Two qubits with YY coupling, and one mode with rotating-wave coupling

With Pauli matrices X, Y, Z and an untruncated oscillator a, in units of a's quantum,
H = 0.5(Z₁ + Z₂) + 0.5Y₁Y₂ + a†a + [(0.8X₁ − 0.8iY₁ + 0.4X₂ − 0.4iY₂)a† + h.c.].
Bound the ground energy E from below, by sums of squares and by constraints on the ground state's moments.

Bounds are rounded outwards (lower ones down, upper ones up). Gaps and percentages come from the printed numbers, unless stated otherwise.

H is real and commutes with Z₁Z₂(−1)^(a†a). A Ritz state with up to 8 quanta gives E ≤ −1.83087112, which is S ≈ 0.713 below the uncoupled level at −1.118. Dropping the square A†A with A = 0.8X₁ − 0.8iY₁ + 0.4X₂ − 0.4iY₂ + a leaves −1.6 − 0.78Z₁ + 0.18Z₂ − 0.64X₁X₂ − 0.14Y₁Y₂, so E ≥ −2.8370, a gap of 1.4 S.

Any other squares A†A may be dropped too, if what remains acts on the qubits alone. Letting A combine a, a† and qubit operators of the same symmetry gives −2.1396, closing 69% of that gap. Further terms in A, the best pair first, with the runners-up in brackets:
Z₁a and Z₁a†: −1.8468, 98% closed (in their place, the pair with Z₁Z₂a would reach about −2.0317 and that with Y₁Y₂a −2.0696).
X₁X₂a and X₁X₂a†: −1.8389, 99% closed (in their place, the pair with iY₁X₂a would reach about −1.8389 and that with Z₂a −1.8454).
iX₁Y₂a and iX₁Y₂a†: −1.83162, 99.9% closed (in their place, the pair with Z₂a would reach about −1.83222 and that with Z₁Z₂a −1.83267).

Pruned and rounded, such a certificate is H = R + Σ Qᵢⱼvᵢ†vⱼ, with Q positive semidefinite and given by its lower triangle:
v = (X₁, iY₁, X₂, iY₂, Z₁X₂, a, a†, Z₁a, Z₁a†),
Q = [0.213; −0.068, 0.784; 0.185, −0.434, 0.349; −0.105, 0.321, −0.234, 0.163; 0.079, −0.113, 0.113, −0.073, 0.042; 0.305, −0.573, 0.501, −0.332, 0.169, 0.738; 0.045, 0.226, −0.079, 0.068, −0.011, −0.085, 0.088; 0.044, 0.224, −0.079, 0.068, −0.011, −0.086, 0.085, 0.086; 0.045, 0.226, −0.079, 0.068, −0.011, −0.085, 0.086, 0.085, 0.088].
Expanding reproduces H's terms with oscillators, here up to adjoints:
X₁a: 0.305 + 0.045 + 0.224 + 0.226 = 0.8
iY₁a: −0.044 + 0.045 + 0.573 + 0.226 = 0.8
X₂a: 0.501 − 0.079 − 0.011 − 0.011 = 0.4
iY₂a: 0.332 + 0.068 = 0.4
a†a: 0.738 + 0.088 + 0.086 + 0.088 = 1
Z₁X₂a: −0.079 − 0.079 + 0.169 − 0.011 = 0
iZ₁Y₂a: −0.068 + 0.068 = 0
a²: −0.085 + 0.085 = 0
Z₁a²: −0.085 + 0.085 = 0
Z₁a†a: −2·0.086 + 2·0.086 = 0
What remains is R = −1.727 − 0.034Z₁ + 0.032Z₂ − 0.144X₁X₂ − 0.142Y₁Y₂ − 0.146Z₁Z₂, whose lowest eigenvalue gives E ≥ −1.876. This short version closes 96% of the first gap.

Allowing every A that is linear in the oscillator is the same as minimizing ⟨H⟩ over moments of degree 2 with all ⟨A†A⟩ ≥ 0, and gives −1.83161. An eigenstate also has ⟨[H, O]⟩ = 0, which that optimum violates. Of the most violated cases, these four gain most, with shares from unrounded bounds:
[H, X₁Z₂a] = −0.8Z₂ + 0.4X₁X₂ − 0.4iX₁Y₂ − 0.8Z₁Z₂ − X₁Z₂a + iY₁Z₂a − 0.8(X₁X₂a² − X₁X₂a†a) − 0.8i(X₁Y₂a² + X₁Y₂a†a) + 1.6(Z₁Z₂a² − Z₁Z₂a†a) has the mean −0.063. Imposed alone, it closes 23% of what is left.
[H, X₁a] = −0.8 − 0.8Z₁ − 0.4X₁X₂ + 0.4iX₁Y₂ − X₁a + iY₁a − iZ₁Y₂a + 1.6(Z₁a² − Z₁a†a) has the mean 0.050. Imposed alone, it closes 17% of what is left.
[H, iY₁a] = −0.8 − 0.8Z₁ − 0.4iY₁X₂ − 0.4Y₁Y₂ + X₁a − iY₁a − 1.6(Z₁a² + Z₁a†a) has the mean −0.057. Imposed alone, it closes 11% of what is left.
[H, iY₁Z₂a] = −0.8Z₂ + 0.4iY₁X₂ + 0.4Y₁Y₂ − 0.8Z₁Z₂ − X₂a + X₁Z₂a − iY₁Z₂a − 0.8i(Y₁X₂a² − Y₁X₂a†a) + 0.8(Y₁Y₂a² + Y₁Y₂a†a) − 1.6(Z₁Z₂a² + Z₁Z₂a†a) has the mean 0.056. Imposed alone, it closes 9.9% of what is left.
A ground state has ⟨O†[H, O]⟩ ≥ 0 as well, since O cannot lower its energy. One case limits the fourth moment:
O = a²: ⟨1.6X₁a†²a − 1.6iY₁a†²a + 0.8X₂a†²a − 0.8iY₂a†²a + 2a†²a²⟩ ≤ 0.

In the table O runs over the products whose commutator fits the degree, and ⟨Oᵢ†[H, Oⱼ]⟩ is a positive matrix.
constraints | moments | lower bound | gap/S | time
degree 2: squares | 27 | −1.83161 | 0.0010 | 10 ms
and [H, O] | 27 | −1.83111 | 3.4e-4 | 20 ms
and O†[H, O] | 27 | −1.83110 | 3.2e-4 | 30 ms
degree 4: squares alone | 65 | −1.83161 | 0.0010 | 40 ms
and O†[H, O] for O = a² | 65 | −1.83115 | 3.9e-4 | 30 ms
and [H, O] | 65 | −1.830957 | 1.2e-4 | 30 ms
and O†[H, O] | 65 | −1.83087147* | 4.9e-7 | 0.2 s
*Proved, but the solver was too inaccurate to tell whether these constraints give more.
Squares of degree 4 alone gain nothing, as their quartic terms cannot cancel. The solver's residuals are bounded with the ground state's ‖aᵏψ‖ ≤ 2.4ᵏ, which follows from taking those powers for O. Maximizing ⟨H⟩ under the last row's constraints gives E ≤ −1.830848 with no trial state.

With ⟨H⟩ held below the Ritz bound, the sixth row encloses these moments of the equal mixture of ground states:
moment | first row's optimum (uncertified) | proved
⟨Z₁⟩ | −0.100 | [−0.1005, −0.1000]
⟨Z₂⟩ | −0.344 | [−0.355, −0.352]
⟨Y₁Y₂⟩ | 0.027 | [0.025, 0.028]
⟨X₁a⟩ | −0.944 | [−0.930, −0.927]
⟨iY₁a⟩ | −0.294 | [−0.306, −0.303]
⟨X₂a⟩ | −0.876 | [−0.874, −0.870]
⟨iY₂a⟩ | −0.246 | [−0.235, −0.232]
⟨a²⟩ | 0.772 | [0.751, 0.757]
⟨a†a⟩ | 1.256 | [1.238, 1.242]